A moment hierarchy for spins 1 on a 12-site fragment of the face-centred cubic lattice

All 12 sites have spin s = 1. H = Σ J Sᵢ·Sⱼ over 23 bonds:
J = 1 on the path 2–3–…–6, the path 7–8–…–11, 1–3, 2–7, 2–8, 3–7, 3–8, 3–9, 4–8, 4–9, 4–10, 5–9, 5–10, 5–11, 6–10, 6–11, 10–12
It has 531,441 states and 16 site symmetries. Enclose its ground-state energy E₀.

Bounds are rounded outwards (lower ones down, upper ones up). Gaps and percentages come from the printed bounds.

Luttinger–Tisza. As a matrix, J + diag(μ) ⪰ 0 for μ = 1 on {1,2,6,7,11,12}, 4 on {3,10} and 3 on {4,5,8,9}. Then H + ½Σ μSᵢ² is a sum of squares, and E₀ ≥ −½Σ μ s(s+1) = −½(6×1×2 + 2×4×2 + 4×3×2) ≥ −26.000. With s² instead, unentangled states have ⟨H⟩ ≥ −13.000.

Or split H into solvable pieces and their symmetry images, and add up the minima. S(A) sums the spins on the sites A:
  0.5 S(4,9)·S(3,5,8,10) ≥ −0.5×2×(4 + 1) = −5
  0.5 S(2,3,7,8)² ≥ 0; likewise S(5,6,10,11)²
  0.5 S₃·S(1,4) ≥ −0.5×1×(2 + 1) = −1.5; likewise S₃·S(1,9), S₁₀·S(4,12) and S₁₀·S(9,12)
  0.25 S(4,5,9)² ≥ 0; likewise S(4,8,9)²
Pairs in several pieces get their full J: 2×0.5 = 1 on 1–3, 3–4, 4–5, 4–9 (and pairs equivalent by symmetry). Subtract the squares' s(s+1) terms, 5.5×2 = 11. So E₀ ≥ −5 − 4×1.5 − 11 = −22. Luttinger–Tisza's optimum would make 0.5 S(4,9)·S(3,5,8,10) ≈ −8.0, below its minimum.

From above, couple spins of sizes a and b to c (a ⊗ b → c), step by step. In a coupled state Sᵢ acts as gᵢS(A) (projection theorem), with g = 1 at first. Joining A to B adds the energy K times the product S(A)·S(B), where K = Σ J gᵢgⱼ over the bonds between them:
  Align S(2,7) to 2: g = 1/2, inner bonds 1×1 = 1.
  Align S(4,6,9,11) to 4: g = 1/4, inner bonds 2×1×1 = 2.
  S(4,6,9,11) with S₅, 4 ⊗ 1 → 3: product (12 − 20 − 2)/2 = −5, K = 4×1×(1/4) = 1, energy −5; g scales by (20 − 5)/12 = 5/4 and −1/4.
  S(4,5,6,9,11) with S₁₂, 3 ⊗ 1 → 4: product (20 − 12 − 2)/2 = 3, K = 0, energy 0; g scales by (12 + 3)/20 = 3/4 and 1/4.
  S(4,5,6,9,11,12) with S₁₀, 4 ⊗ 1 → 3: product (12 − 20 − 2)/2 = −5, K = 4×1×(15/64) + 1×(−3/16) + 1×(1/4) = 1, energy −5; g scales by (20 − 5)/12 = 5/4 and −1/4.
  S(2,7) with S(4,5,6,9,10,11,12), 2 ⊗ 3 → 5: product (30 − 6 − 12)/2 = 6, K = 0, energy 0; g scales by (6 + 6)/30 = 2/5 and 3/5.
  S(2,4,5,6,7,9,10,11,12) with S₈, 5 ⊗ 1 → 4: product (20 − 30 − 2)/2 = −6, K = 2×1×(1/5) + 2×1×(45/256) = 481/640, energy −1443/320; g scales by (30 − 6)/20 = 6/5 and −1/5.
  S₁ with S(2,4…12), 1 ⊗ 4 → 5: product (30 − 2 − 20)/2 = 4, K = 0, energy 0; g scales by (2 + 4)/30 = 1/5 and 4/5.
  S(1,2,4…12) with S₃, 5 ⊗ 1 → 4: product (20 − 30 − 2)/2 = −6, K = 1×(1/5) + 2×1×(24/125) + 2×1×(27/160) + 1×(−4/25) = 0.7615, energy −4.569.
So E₀ ≤ 1 + 2 − 2×5 − 1443/320 − 4.569 < −16.078, with S = 4.

Matrix-product states of spin 4 keeping 10, 30 and 73 multiplets (1 s) certify E₀ ≤ −16.634, −16.639 and −16.639. From below, minimize ⟨H⟩ over moments that obey ⟨O†O⟩ ≥ 0 for O in a growing span of operators, and two commutator conditions that any ground state meets. Quadratics are Sᵢ·Sⱼ, Sᵢ×Sⱼ and the symmetric traceless tensors SᵢᵃSⱼᵇ (also with i = j). Gaps are relative to the best trial energy, −16.639:
  the identity and the 12 spins, which is Luttinger–Tisza with the best μ (22 moments, <0.1 s): E₀ ≥ −26.000, gap 56%
  + quadratics on the 23 bonds (211 moments, 0.1 s): E₀ ≥ −17.496, gap 5.2%
  + quadratics on 45 pairs within distance 2 (414 moments, 0.2 s): E₀ ≥ −16.960, gap 1.9%
  + quadratics on all 66 pairs (486 moments, 0.4 s): E₀ ≥ −16.932, gap 1.8%
  + ⟨[H, Sᵢ·Sⱼ×Sₖ]⟩ = 0 (486 moments, 0.3 s): E₀ ≥ −16.922, gap 1.7%
  + ⟨[O†, [H, O]]⟩ ≥ 0 (486 moments, 1 s): E₀ ≥ −16.915, gap 1.7%
  + Sᵢ(Sⱼ·Sₖ) and Sᵢ·Sⱼ×Sₖ on connected sites (2063 moments, 5 s): E₀ ≥ −16.686, gap 0.28%
So −1.3905 ≤ E₀/12 ≤ −1.3865. Entanglement gains at least −13 + 16.639 = 3.639, and the enclosure's width, 0.047, is 1.3% of that.

The quadratics gain 9.068 in reaching −16.932. That bound falls to −17.647 (8% of the gain lost) without Sᵢ·Sⱼ, falls to −20.485 (39% of the gain lost) without Sᵢ×Sⱼ and barely changes without the tensors.

Uncertified mean ⟨Sᵢ·Sⱼ⟩ in the last relaxation (trial state in brackets), for 32 of the 66 pairs:
  distance 1: −1.327 (−1.283) on 2 pairs like 1–3, −0.970 (−1.184) on 4 pairs like 2–3, 0.233 (1.000) on 2 pairs like 2–7, −1.077 (−1.289) on 4 pairs like 2–8, −1.093 (−1.097) on 4 pairs like 3–4, 0.910 (0.933) on 2 pairs like 3–8, −1.189 (−1.165) on 4 pairs like 4–5
  distance 2: 0.748 (0.931) on 4 pairs like 1–2
  distance 3: −0.803 (−0.800) on 2 pairs like 1–5
  distance 4: 0.690 (0.868) on 4 pairs like 1–6
The pieces' gap of 32% arises as the trial state's unrounded correlations give 0.5 S(4,9)·S(3,5,8,10) ≈ −4.52 against −5, 0.5 S(2,3,7,8)² ≈ 0.99 against 0, 0.5 S₃·S(1,4) ≈ −1.19 against −1.5 and 0.25 S(4,5,9)² ≈ 0.84 against 0.

With ⟨H⟩ at most the trial energy, quadratics and commutators certify that in any ground state ⟨Sᵢ·Sⱼ⟩, averaged over the 2 pairs like 2–7, is in [−0.962, 1], which leaves its sign open. Likewise 6.2 ≤ S(S+1) ≤ 20.3, so the total spin is between 3 and 4.